Casimir inequalities for a spin-½ Heisenberg strip with three sites, one square and three pentagons per cell

Each cell n ∈ ℤ has spins aₙ, bₙ and cₙ of length ½ (ħ = 1), and

H = Σₙ [8 (aₙ·cₙ + cₙ·bₙ₊₁) + 3 (aₙ·aₙ₊₁ + bₙ·bₙ₊₁) + 4 bₙ·aₙ₊₁].

Bound the ground-state energy per cell, e, in exact rationals by adding angular momenta.

Bounds and percentage ranges are rounded outwards (lower ends down, upper ends up), but a fraction's decimal after ≈ is rounded to the nearest. The gap and percentages come from the printed bounds.

Averaged over n, let x = ⟨aₙ·cₙ + cₙ·bₙ₊₁⟩/2, y = ⟨aₙ·aₙ₊₁ + bₙ·bₙ₊₁⟩/2 and z = ⟨bₙ·aₙ₊₁⟩, so that e = 16x + 6y + 4z. A block here is two groups of spins, with one coupling inside each and one between them. The pairs in a group of total length A add up to [A(A + 1) − Σs(s + 1)]/2, and groups of lengths A ≥ B have a scalar product in [−B(A + 1), AB]. A block's lowest level, averaged over its images under the lattice's symmetries, is a linear inequality on the means, and a linear program combines these.

Single bonds give x ≥ −3/4, y ≥ −3/4 and z ≥ −3/4, so e ≥ −12 − 9/2 − 3 = −39/2 = −19.5.

Blocks of three spins:
- c₁·(a₁ + b₂) ≥ −½×(1 + 1), so x ≥ −1/2 (the last optimum had −3/4).
- a₂·(a₁ + a₃) ≥ −½×(1 + 1), so y ≥ −1/2 (was −3/4).
- a₂·(a₁ + b₁) ≥ −½×(1 + 1), so y + z ≥ −1 (was −3/2).
Then e = 16x + 2y + 4(y + z) ≥ −8 − 1 − 4 = −13. An optimal point is x = −1/2, y = −1/2, z = −1/2.

Blocks of four spins:
- a₂·(a₁ + c₂ + a₃) ≥ −½×(3/2 + 1), so x + 2y ≥ −5/4 (was −3/2).
- a₂·(a₁ + b₁ + c₂) ≥ −½×(3/2 + 1), so x + y + z ≥ −5/4 (was −3/2).
Then e = 11x + (x + 2y) + 4(x + y + z) ≥ −11/2 − 5/4 − 5 = −47/4 = −11.75. An optimal point is x = −1/2, y = −3/8, z = −3/8.

Blocks of five spins:
- a₂·(a₁ + b₁ + c₂ + a₃) ≥ −½×(2 + 1), so x + 2y + z ≥ −3/2 (was −13/8).
Then e = 12x + 2(x + y + z) + 2(x + 2y + z) ≥ −6 − 5/2 − 3 = −23/2 = −11.5. An optimal point is x = −1/2, y = −1/4, z = −1/2. Such blocks of six gain nothing in x, y and z alone.

Bring in the uncoupled p = ⟨bₙ·cₙ + cₙ·aₙ₊₁⟩/2, q = ⟨aₙ·bₙ₊₁⟩ and r = ⟨bₙ·cₙ₊₁ + cₙ·aₙ₊₂⟩/2, which must cancel in the end:
- With c₁ + b₂ of length 0 or 1, 2 (c₁ + b₂)·(a₁ + b₁ + a₃) + 5 c₁·b₂ is at least 0 − 15/4 = −15/4 or −5 + 5/4 = −15/4, so 7x + 2y + 2z + 2p + 2q + 2r ≥ −15/4.
- With b₁ + b₂ of length 0 or 1, −2 c₂·(b₁ + b₂) + b₁·b₂ is at least 0 − 3/4 = −3/4 or −1 + 1/4 = −3/4, so y − 2p − 2r ≥ −3/4.
- a₁·b₂ ≤ ½×½, so q ≤ 1/4.
Then e = 2x + 2(7x + 2y + 2z + 2p + 2q + 2r) + 2(y − 2p − 2r) − 4q ≥ −1 − 15/2 − 3/2 − 1 = −11. An optimal point is x = −1/2, y = −1/6, z = −1/2, p = 1/24, q = 1/4, r = 1/4.

All two-group blocks of up to six among seven consecutive spins (ordered a₁, b₁, c₁, a₂, …), with 12 unknowns, give e ≥ −10.7580 from 10 inequalities, a separate certificate that is not printed. The uncoupled p, q and r were picked with hindsight, by trying subsets of the means in this program's certificate.

From above, take products of blocks in which two groups at full length are coupled to their least total spin. The projection theorem gives the moments, and a bond between blocks has their product. Periods of 1, 2 and 3 cells were searched.
- Single spins, repeated every three cells: point a₁, a₂, b₂, b₃, c₃ up and b₁, c₁, c₂, a₃ down. Then x = −1/4, y = (2×1/4 − 4×1/4)/6 = −1/12 and z = (−2×1/4 + 1/4)/3 = −1/12, so e ≤ −29/6 ≈ −4.8333.
- Pairs, repeated every two cells: couple a₁ with c₁ to a singlet, so that ⟨a₁·c₁⟩ = −3/4; likewise b₁ with b₂; likewise a₂ with c₂. Then x = (−2×3/4 + 2×0)/4 = −3/8, y = (3×0 − 3/4)/4 = −3/16 and z = 0, so e ≤ −57/8 = −7.125.
- Up to five spins, repeated every three cells: couple a₁ + b₂ (spin 1) with c₁ to total spin ½, pointing up, so that, for example, ⟨a₁·c₁⟩ = −1/2, ⟨aᶻ₁⟩ = 1/3 and ⟨cᶻ₁⟩ = −1/6; likewise a₂ + b₃ with c₂, pointing up; likewise a₃ + b₄ with c₃, pointing down. Then x = −1/2, y = (2×1/9 − 4×1/9)/6 = −1/27 and z = (−2×1/9 + 1/9)/3 = −1/27, so e ≤ −226/27 ≈ −8.3704.

Numerically, locally translation-invariant density matrices on 11 spins certify e ≥ −9.558 (2 s for the best cluster tried), and a matrix-product state of bond dimension 32 certifies e ≤ −9.395 (1 s). The gap between the rational bounds −10.7580 (from all two-group blocks) and −226/27 is 2.39, about 25% of |e| ≈ 9.395. By the numerical bounds, the rational lower bound's own error is 50 to 58% of that gap.

The matrix-product state has x = −0.478, y = −0.142, z = −0.224, p = 0.056, q = 0.219 and r = 0.095 (uncertified). Its excess over −11 is the sum of each inequality's slack times its multiplier:

inequality | slack | multiplier | product
x ≥ −1/2 | 0.022 | 2 | 0.044
7x + 2y + 2z + 2p + 2q + 2r ≥ −15/4 | 0.412 | 2 | 0.824
y − 2p − 2r ≥ −3/4 | 0.306 | 2 | 0.612
q ≤ 1/4 | 0.031 | 4 | 0.124

These products, from the rounded means, add up to 1.604.

With coupling J on the z bonds, e = 16x + 6y + Jz. Keep to coupled pairs. Other blocks then matter too:
- a₂·(b₁ + c₂) ≥ −½×(1 + 1), so x + z ≥ −1.

J | optimal x, y, z | e ≥
0 to 3 | −1/2, −3/8, −1/4 | −41/4 − (1/4)J
3 to 16 | −1/2, −1/4, −1/2 | −19/2 − (1/2)J
16 to 32 | −1/4, −1/4, −3/4 | −11/2 − (3/4)J